A relativistic kinetic energy with a quartic potential in two dimensions

(a) A particle in two dimensions has H = √(p² + M²) + V with M = 0 and V = r⁴/4 (ħ = c = 1). Enclose its lowest energy E₀ with angular momentum ℓ = 2.
(b) As in (a), with M = 2.

Bounds are rounded outwards (lower ones down, upper ones up). Gaps and percentages come from the rounded numbers as printed.

(a) Writing ψ = r²e^(2iθ)f(r) makes f a radial function in 6 dimensions, on which |p| acts as it does there. As e^(−t|p|) preserves positivity, Barta's |p| ≥ (|p|φ)/φ holds for φ > 0. On the Poisson kernel b(b² + r²)^(−7/2), and on its integral over b, |p| acts as −∂/∂b.

φ = (1 + r²)^(−5/2) gives |p| ≥ 5/(1 + r²). With U = V + 5/(1 + r²),
  (r² + 1)(U − 64/25) = r⁶/4 + r⁴/4 − 64r²/25 + 61/25 = (r² − 8/5)²(r²/4 + 1/4) + (4/5)(r² − 3/2)² ≥ 0
so E₀ ≥ 64/25 = 2.56.

φ = (9/4 + r²)^(−7/2) gives |p| ≥ (9 − 2r²/3)/(9/4 + r²). With U = V + (9 − 2r²/3)/(9/4 + r²),
  (4r² + 9)(U − 43/16) = r⁶ + 9r⁴/4 − 161r²/12 + 189/16 = (r² − 3/2)²(r² + 21/4) + r²/12 ≥ 0
so E₀ ≥ 43/16 > 2.687.

Upper bound. The state f = e^(−a²r²/2) has ⟨H⟩ = 15√π·a/16 + 3/a⁴. That is least near a = 1.49, and a = 3/2 gives E₀ ≤ 45√π/32 + 16/27 < 3.086.

So 2.687 ≤ E₀ ≤ 3.086, a gap of 13% of the height above M + min V (3.08). Numerically (uncertified) E₀ ≈ 3.0785. On the same scale the lower bounds 2.560 and 2.687 miss it by 17% and 13%, and the upper by 0.24%.

(b) By Cauchy–Schwarz, √(p² + M²) ≥ k|p| + M√(1 − k²) for 0 ≤ k ≤ 1.

φ = (1 + r²)^(−5/2) gives |p| ≥ 5/(1 + r²). With k = 4/5 and U = V + (4/5)(5/(1 + r²)),
  (r² + 1)(U − 17/8) = r⁶/4 + r⁴/4 − 17r²/8 + 15/8 = (1/4)r²(r² − 3/2)² + (r² − 43/32)² + 71/1024 ≥ 0
so E₀ ≥ 17/8 + 6/5 = 133/40 = 3.325.

φ = (9/4 + r²)^(−7/2) gives |p| ≥ (9 − 2r²/3)/(9/4 + r²). With k = 4/5 and U = V + (4/5)((9 − 2r²/3)/(9/4 + r²)),
  (4r² + 9)(U − 56/25) = r⁶ + 9r⁴/4 − 832r²/75 + 216/25 = (r² − 4/3)²(r² + 243/50) + 17r⁴/300 + 4r²/45 ≥ 0
so E₀ ≥ 56/25 + 6/5 = 86/25 = 3.44.

Upper bound. The state f = e^(−a²r²/2) has ⟨H⟩ ≤ √(3a² + 4) + 3/a⁴, by concavity of the root. That is least near a = 1.54, and a = 3/2 gives E₀ ≤ √43/2 + 16/27 < 3.872.

So 3.440 ≤ E₀ ≤ 3.872, a gap of 24% of the height above M + min V (1.81). Numerically (uncertified) E₀ ≈ 3.8074. On the same scale the lower bounds 3.325 and 3.440 miss it by 27% and 20%, and the upper by 3.6%.